Zero-point isotope shift between ²³Na¹²¹Sb and ²³Na¹²³Sb

The ³Σ⁻ state of ²³Na¹²¹Sb, not rotating and with electron spin ignored, is modelled in cm⁻¹ on the whole line by

H = −0.8381379 d²/dx² + V, V = 12260y² + 700y⁴ − 200y⁵, y = 1 − e⁻ˣ < 1.

Here x = 0.98(r − 2.925) for a bond length r in Å, and the reduced mass 19.31671 u gives the kinetic coefficient K = 0.8381379. V was fitted to B3LYP/def2-TZVPP energies from 2.60 to 3.43 Å (rms error 0.6 cm⁻¹ about its unrounded minimum) and made to keep a single well outside that range; the rounded numbers define H.

For ²³Na¹²³Sb (reduced mass 19.36707 u) V is the same and K = 0.8359585. With E(K) the lowest eigenvalue, bound Δ = E(0.8381379) − E(0.8359585), and the rms spread of r in ²³Na¹²¹Sb. All claims are about this model, not about experiment.

Bounds, including derived ones and any figure marked "at least", are rounded outwards (lower ones down, upper ones up). Percentages of Δ come from the printed bounds, and ⟨V⟩ is the printed upper bound less the kinetic energy.

Sturm's theorem gives V ≥ 12266y² − 0.014, a Morse curve, so at each K used below

E(K) ≥ √(12266K) − K/4 − 0.014.

This is 101.1697 for ²³Na¹²¹Sb and 101.0383 for ²³Na¹²³Sb. The state exp(−px − be⁻ˣ) has kinetic energy Kp/2. For ²³Na¹²¹Sb, p = 120.5 and b = 121 give 50.4978085 and ⟨V⟩ ≈ 50.6969867, so E ≤ 101.1947952, with energy variance 0.005533. For ²³Na¹²³Sb, p = 120.7 and b = 121.2 give 50.4500955 and ⟨V⟩ ≈ 50.6132693, so E ≤ 101.0633648, with energy variance 0.004223. From V ≥ 12300y² − 1, the next levels are at least 301.7 and 301.3. Temple's inequality subtracts 0.005533/200.51 and 0.004223/200.24, leaving the lower bounds 101.1947675 and 101.0633436.

Subtracting gives 0.106 ≤ Δ ≤ 0.157 with the Morse bound. But H is linear in K, so E(K) is concave, and the slope Δ/0.0021794 lies between those of chords reaching a distance h further out on either side, to fictitious masses. Errors in E are then multiplied by 0.0021794/h, while curvature costs more as h grows. With h = 0.03, the Morse formula gives E(0.8681379) ≥ 102.9609 and E(0.8059585) ≥ 99.2123, so

(102.9609 − 101.1947952)/0.03 ≤ Δ/0.0021794 ≤ (101.0633648 − 99.2123)/0.03, or 0.1283 ≤ Δ ≤ 0.1345.

The table repeats this with three grades of bound on E, each also calculated at the fictitious masses. The last multiplies the trial state by a sextic in y (7 ms per mass), which gives [101.1947868, 101.1947869] and [101.0633591, 101.0633592] for the two real ones.

Δ from | Morse | Temple | Temple, 7 functions
subtraction | [0.106, 0.157] | [0.131402, 0.131452] | [0.1314276, 0.1314278]
h = 0.4 | [0.118, 0.153] | [0.118, 0.153] | [0.118, 0.153]
h = 0.1 | [0.1270, 0.1363] | [0.1276, 0.1358] | [0.1276, 0.1358]
h = 0.03 | [0.1283, 0.1345] | [0.1301, 0.1328] | [0.1301, 0.1328]
h = 0.008 | [0.124, 0.139] | [0.13102, 0.13184] | [0.13102, 0.13184]
h = 0.002 | [0.103, 0.159] | [0.13123, 0.13163] | [0.13126, 0.13160]

With the Morse bound, chords at h = 0.03 narrow the width from 39% of Δ to 4.7%. With Temple's, subtraction (0.038% of Δ) beats the best chords (0.30%, at h = 0.002). With 7 functions, subtraction (0.00015% of Δ) beats the best chords (0.26%, at h = 0.002). The table's best ends give 0.1314276 ≤ Δ ≤ 0.1314278 cm⁻¹. The harmonic rule √12260·(√0.8381379 − √0.8359585) = 0.1318794 is too high by at least 0.00045; less the Morse term 0.0021794/4 it is 0.1313346, too low by at least 9.3×10⁻⁵.

The slope dE/dK is ⟨−d²/dx²⟩. Chords to K = 0.8381379 ± 0.0008, with 11 functions, put it between 60.25 and 60.28, so Heisenberg's inequality gives Var x ≥ 1/(4·60.28). In the other direction, the sum rule Σₙ(Eₙ − E₀)|x₀ₙ|² = 0.8381379 gives Var x ≤ 0.8381379/(E₁ − E₀). From V ≥ 12300y² − 1, E₂ ≥ 501, and Lehmann's method with 10 functions proves E₁ − E₀ ≥ 201.202. Dividing by the scale 0.98 Å⁻¹, the rms spread of r in ²³Na¹²¹Sb lies in [6.571, 6.586] pm. A grid solution has 6.579 pm, with 0.42% of the sum rule beyond n = 1 (both uncertified). The harmonic value 6.5609 pm is too low by at least 0.010 pm.

Gaps and ratios use the printed bounds unless stated. Intermediate decimals and uncertified values are each rounded from full precision.